Bounds from closed walks for the Hubbard model on the square lattice at n = 1

Spin-½ electrons move on an infinite two-dimensional lattice. The bond vectors, in the lattice basis, are (1,0), (0,1). Each site has four bonds.

  H = −Σ_bonds t T_ij + Σ_sites U d_i,

with T_ij = Σ_σ (c†_iσ c_jσ + h.c.), n_i = n_i↑ + n_i↓ and d_i = n_i↑ n_i↓. Here t = 1 and U = 5. There is n = 1 electron per site, and e is the ground-state energy per site. What do closed walks prove about e and ⟨d⟩?

Bounds are rounded outwards (lower ones down, upper ones up). Gaps come from the printed bounds.

The Langer–Mattis bound. The lattice is bipartite, so averaging over particle–hole conjugation makes every ⟨n_iσ⟩ = ½. Then b_iσ = (2n_i,−σ − 1)c_iσ has {b, b†} = 1 and ⟨{c, b†}⟩ = 0, so c and b obey Pauli's principle as two orbitals would. Since d = (c†b + b†c)/4 + n_σ/2, H is quadratic in them apart from U/4 per site, and a level ε of the hopping matrix gives the block [[ε, 0.625], [0.625, 0]] for each spin. Filling the negative levels gives
  e ≥ 1.25 − avg √(ε² + 1.5625),
where avg is the mean over that matrix's spectrum. The Fermi sea in a staggered magnetic field ±Δ has ⟨d_i⟩ = ¼ − m_i², m_i being its staggered shift of ⟨n_i↑⟩. With |U|m² ≥ 2Δm − Δ²/|U|,
  e ≤ 1.25 + Δ²/5 − avg √(ε² + Δ²).

The band is ε = −2 cos k₁ − 2 cos k₂. Let w count the walks of j steps to each site. Then Σw², averaged over the start, is M_2j = avg ε^2j.
  From the origin, by j:
    1: 1 on (−1,0), (0,−1), (0,1), (1,0). Σw² = 4.
    2: 4 on (0,0); 2 on (−1,−1), (−1,1), (1,−1), (1,1); 1 on (−2,0), (0,−2), (0,2), (2,0). Σw² = 36.
    3: 9 on (−1,0), (0,−1), (0,1), (1,0); 3 on (−2,−1), (−2,1), (−1,−2), (−1,2), (1,−2), (1,2), (2,−1), (2,1); 1 on (−3,0), (0,−3), (0,3), (3,0). Σw² = 400.
    4: 36 on (0,0); 24 on 4 sites; 16 on 4 sites; 6 on 4 sites; 4 on 8 sites; 1 on 4 sites. Σw² = 4900.
    5: 100 on 4 sites; 50 on 8 sites; 25 on 4 sites; 10 on 8 sites; 5 on 8 sites; 1 on 4 sites. Σw² = 63504.
    6: 400 on (0,0); 300 on 4 sites; 225 on 4 sites; 120 on 4 sites; 90 on 8 sites; 36 on 4 sites; 20 on 4 sites; 15 on 8 sites; 6 on 8 sites; 1 on 4 sites. Σw² = 853776.
So M_2 = 4, M_4 = 36, M_6 = 400, M_8 = 4900, M_10 = 63504 and M_12 = 853776.

In x = ε², the square root has negative even derivatives and positive odd ones. So Gauss's quadrature overestimates its mean, and Radau's, with an extra node at x = 0, underestimates it.
  One Gauss node, at M_2: e ≥ 1.25 − √(4 + 1.5625) ≥ −1.1085.
  One Radau node, at M_4/M_2 = 9 with weight M_2²/M_4 = 4/9, and Δ = 2: 1.25 + 0.8 − (5/9) × 2 − (4/9)√(9 + 4) gives e ≤ −0.6635.
More nodes are zeros of the orthogonal polynomials P_(j+1) = εP_j − a_j P_(j−1), with a_j = 4, 5, 3.8, 409/95, 30095/7771, ≈4.1692. Numbers marked ≈ are rounded from exact fractions, which the later steps use. An equation with ≈ has rounded coefficients, and the nodes solve the exact one. Each sum is of weight × square root, and its bound is certified from unrounded values.
  Gauss, to M_6: 5x² − 64x + 76 = 0 at 1.32457 and 11.47543; 0.73643 × 1.69914 + 0.26357 × 3.61081 ≈ 2.20300, so e ≥ −0.9530.
  Radau, to M_8, Δ = 1.9: 19x² − 325x + 1025 = 0 at 4.17084 and 12.93443; 0.39903 × 1.90000 + 0.43056 × 2.78942 + 0.17041 × 4.06748 ≈ 2.65231, so e ≤ −0.6803.
  Gauss, to M_10: 409x³ − 8580x² + 42339x − 24076 = 0 at 0.65216, 6.55429 and 13.77155; 0.58063 × 1.48817 + 0.29846 × 2.84900 + 0.12091 × 3.91587 ≈ 2.18786, so e ≥ −0.9379.
  Radau, to M_12, Δ = 1.9: x³ − 25.147x² + 174.83x − 283.78 ≈ 0 at 2.333967, 8.487277 and 14.325956; 0.316254 × 1.900000 + 0.377862 × 2.438025 + 0.216487 × 3.478114 + 0.089397 × 4.235086 ≈ 2.653690, so e ≤ −0.6816.
Walks of 16 steps give −0.9356 ≤ e ≤ −0.6818, and of 24 steps give −0.9351 ≤ e ≤ −0.6818, and of 32 steps give −0.9350 ≤ e ≤ −0.6818, in <0.1 s. By Radau's rule the lower formula is at most −0.9349.

Anderson's bound instead spreads one cell of H − μN over equivalent terms of an operator h on the sites 01 02 10 11 12 21, numbered from 1, and takes its lowest level over all particle numbers. Sites are named by position, so 10 is the site at (1,0). The best weights, at μ = 2.41, round to
  h = −0.25(T_12 + T_25)/2 − (T_14 + T_45)/2 − 0.75(T_34 + T_46)/2 + 0.6(d_1 + d_5)/2 + 0.38 d_2 + 0.12(d_3 + d_6)/2 + 3.9 d_4 − 0.27(n_1 + n_5)/2 − 0.18 n_2 − 0.03(n_3 + n_6)/2 − 1.93 n_4.
With 0, 1, 2, … electrons the lowest levels are about 0.00, −2.29, −3.10, −3.32, −3.44, −3.504, −3.508, −3.475, −3.38, −3.23, −2.99, −2.15, 0.18. The proved minimum gives e ≥ −3.5076 + 2.41 = −1.0976. A separate certificate, not shown, has less rounded coefficients, and its own minimum over all particle numbers gives −1.0975.
Below, U varies, and the best bounds' gap is relative to |upper bound|.
U | Langer–Mattis | cluster | upper bound | gap
1.25 | −1.3762 | −1.7118 | −1.3055 | 5.4%
2.5 | −1.1934 | −1.4704 | −1.0369 | 15%
5 | −0.9350 | −1.0975 | −0.6818 | 37%
10 | −0.6344 | −0.6470 | −0.3815 | 66%
20 | −0.3702 | −0.3082 | −0.1975 | 56%
The cluster is better at U = 20. At large U the two formulas tend to −8/|U| and −4/|U|.

Thus, at U = 5, −0.9350 ≤ e ≤ −0.6818. The lower bound comes from walks of 32 steps, by a separate certificate that is not shown. Since e is concave in U with slope ⟨d⟩, the chord to U = 20 gives ⟨d⟩ ≥ (−0.3082 + 0.6818)/15 ≥ 0.024, and that to U = 1.25 gives ⟨d⟩ ≤ (−0.6818 + 1.3762)/3.75 ≤ 0.186. Uncertified, the lower formula's slope is 0.084, and a mean-field state with about the energy of the upper bound has 0.101.